Certifying the spin gap of a C₁₂H₁₂ hydrocarbon with one square in the extended Hubbard model

The molecule is C₁₂H₁₂, with the SMILES C=CC(=C)C1=C(C=C)C=C1C=C. Its 12 carbons, numbered in that order, have one π orbital each, and the 12 bonds are 1–2–3–4, 5–6–7–8, 9–10–11–12, 3–5, 5–10 and 6–9. The Hamiltonian is H = −t Σ hᵢⱼ + U Σ nᵢ↑nᵢ↓ + V Σ (nᵢ − 1)(nⱼ − 1), where hᵢⱼ = Σσ (c†ᵢσ cⱼσ + h.c.) hops along a bond. Here t = 1, U = 3 and V = 0.5 on the bonds, so energies are in units of t.

For 12 π electrons in this finite lattice model, E(S) is the lowest energy with total spin S. Which spin lies lowest, and by how much?

Bounds are rounded outwards (lower ones down, upper ones up). Gaps and ratios come from the rounded numbers.

The Hückel levels are ±2.436, ±1.679, ±1.414, ±0.893, ±0.671 and 0 (twice), so 12 free electrons leave an open shell, with two in the two orbitals at 0. That level is spanned by |4⟩ − |5⟩ + |9⟩ and |6⟩ − |8⟩ − |10⟩ + |12⟩, which share no atom. Atoms 1, 3, 6, 8, 10 and 12 form one sublattice, against six in the other, so Ovchinnikov's rule suggests S = 0. The table has the first four of the seven possible spins.

S | multiplets | free electrons | E(S) ≤ (Lanczos vector)
0 | 226,512 | −14.19 | −8.553
1 | 382,239 | −14.19 | −8.419
2 | 196,625 | −12.84 | −7.631
3 | 44,044 | −11.06 | −6.606

The trial states suggest Δ = E(1) − E(0) ≈ 0.134, but a positive lower bound on Δ needs a lower bound on E(1) above −8.553. We minimize ⟨H⟩ over moments for which ⟨A†B⟩ is a positive semidefinite matrix, and verify the dual solution in interval arithmetic. The sector enters as ⟨A†Z⟩ = 0 for Z = Σnᵢ − 12 and the total Sᶻ − S and S⁺, which annihilate a multiplet's top state. Moments are averaged over particle–hole conjugation and the symmetry (6↔10, 7↔11, 8↔12). Rung 0 draws A and B from 1, cᵢσ, nᵢ, nᵢ↑nᵢ↓, cᵢ↑cᵢ↓ and the spins Sᵢ, and each later rung adds a family, all together with adjoints, spin-rotated images and i ↔ j.

rung | added | moments | seconds | E(0) ≥ | E(1) ≥ | Δ ≥ | Δ ≤
0 | – | 199 and 351 | 0.2 | −14.186 | −14.186 | −5.633 | 5.767
1 | nᵢ↓cᵢ↑ on the 12 atoms | 258 and 474 | 0.3 | −10.272 | −10.024 | −1.471 | 1.853
2 | c†ᵢσ cⱼσ′ and cᵢσ cⱼσ′ on the 12 bonds | 518 and 1096 | 1.8 | −9.447 | −9.125 | −0.572 | 1.028
3 | Sᶻᵢcⱼ↑ + S⁻ᵢcⱼ↓ on the 12 bonds | 706 and 1476 | 3.7 | −8.944 | −8.809 | −0.256 | 0.525
4 | nᵢcⱼ↑ on the 12 bonds | 998 and 2073 | 9.5 | −8.885 | −8.690 | −0.137 | 0.466
5 | c†ⱼ↓cᵢ↑cᵢ↓ on the 12 bonds | 1394 and 2875 | 21 | −8.815 | −8.633 | −0.080 | 0.396

No rung proves Δ > 0: the last leaves 0.214 between the bounds on E(1), which is 1.6 times the expected gap. The differences of each rung's two lower bounds, 0.248, 0.322, 0.135, 0.195 and 0.182 from rung 1 on, are only estimates. At rung 4, a rotation-invariant mixture with only ⟨S²⟩ ≥ 2 has 998 moments and gives E(1) ≥ −8.887, a loss of 0.197. Keeping Sᶻ = 1 but dropping the condition on S⁺ gives −8.691, a loss of 0.001.

Some uncertified moments at rung 5, beside the symmetry-averaged trial states', are:

moment | S = 0, optimum | S = 0, trial | S = 1, optimum | S = 1, trial
⟨Sᶻ₁⟩ | 0.000 | 0.000 | 0.014 | −0.034
⟨Sᶻ₂⟩ | 0.000 | 0.000 | 0.018 | 0.025
⟨Sᶻ₃⟩ | 0.000 | 0.000 | −0.029 | −0.061
⟨Sᶻ₄⟩ | 0.000 | 0.000 | 0.220 | 0.223
⟨Sᶻ₅⟩ | 0.000 | 0.000 | 0.152 | 0.188
⟨Sᶻ₆⟩ | 0.000 | 0.000 | 0.117 | 0.144
⟨Sᶻ₇⟩ | 0.000 | 0.000 | −0.034 | −0.055
⟨Sᶻ₈⟩ | 0.000 | 0.000 | 0.153 | 0.162
⟨h₁₂⟩ | 1.565 | 1.583 | 1.509 | 1.581
⟨h₂₃⟩ | 0.743 | 0.704 | 0.785 | 0.707
⟨h₃₄⟩ | 1.265 | 1.339 | 1.180 | 1.259
⟨h₃₅⟩ | 0.960 | 0.874 | 0.983 | 0.958
⟨h₅₆⟩ | 0.795 | 0.780 | 0.772 | 0.745
⟨h₆₇⟩ | 0.919 | 0.879 | 0.960 | 0.918
⟨h₆₉⟩ | 0.940 | 0.906 | 0.934 | 0.948
⟨h₇₈⟩ | 1.440 | 1.472 | 1.385 | 1.435
electrons per orbital at −0.893 | 1.831 | 1.823 | 1.799 | 1.817
electrons per orbital at −0.671 | 1.792 | 1.777 | 1.708 | 1.775
electrons per orbital at 0.000 | 1.000 | 1.000 | 1.000 | 1.000
electrons per orbital at 0.671 | 0.208 | 0.223 | 0.292 | 0.225

For other values of V the first rungs give these lower bounds on Δ.

V | E(0) ≤ | E(1) ≤ | difference | rung 1 | rung 2 | rung 3 | rung 4
0 | −7.898 | −7.762 | 0.136 | −0.642 | −0.553 | −0.150 | −0.120
0.375 | −8.379 | −8.245 | 0.134 | −1.239 | −0.560 | −0.224 | −0.124
0.75 | −8.922 | −8.791 | 0.131 | −2.000 | −0.615 | −0.338 | −0.177
1.5 | −10.318 | −10.176 | 0.142 | −4.336 | −1.020 | −0.954 | −0.490
3 | −21.756 | −18.847 | 2.909 | −4.521 | 1.098 | 1.098 | 1.645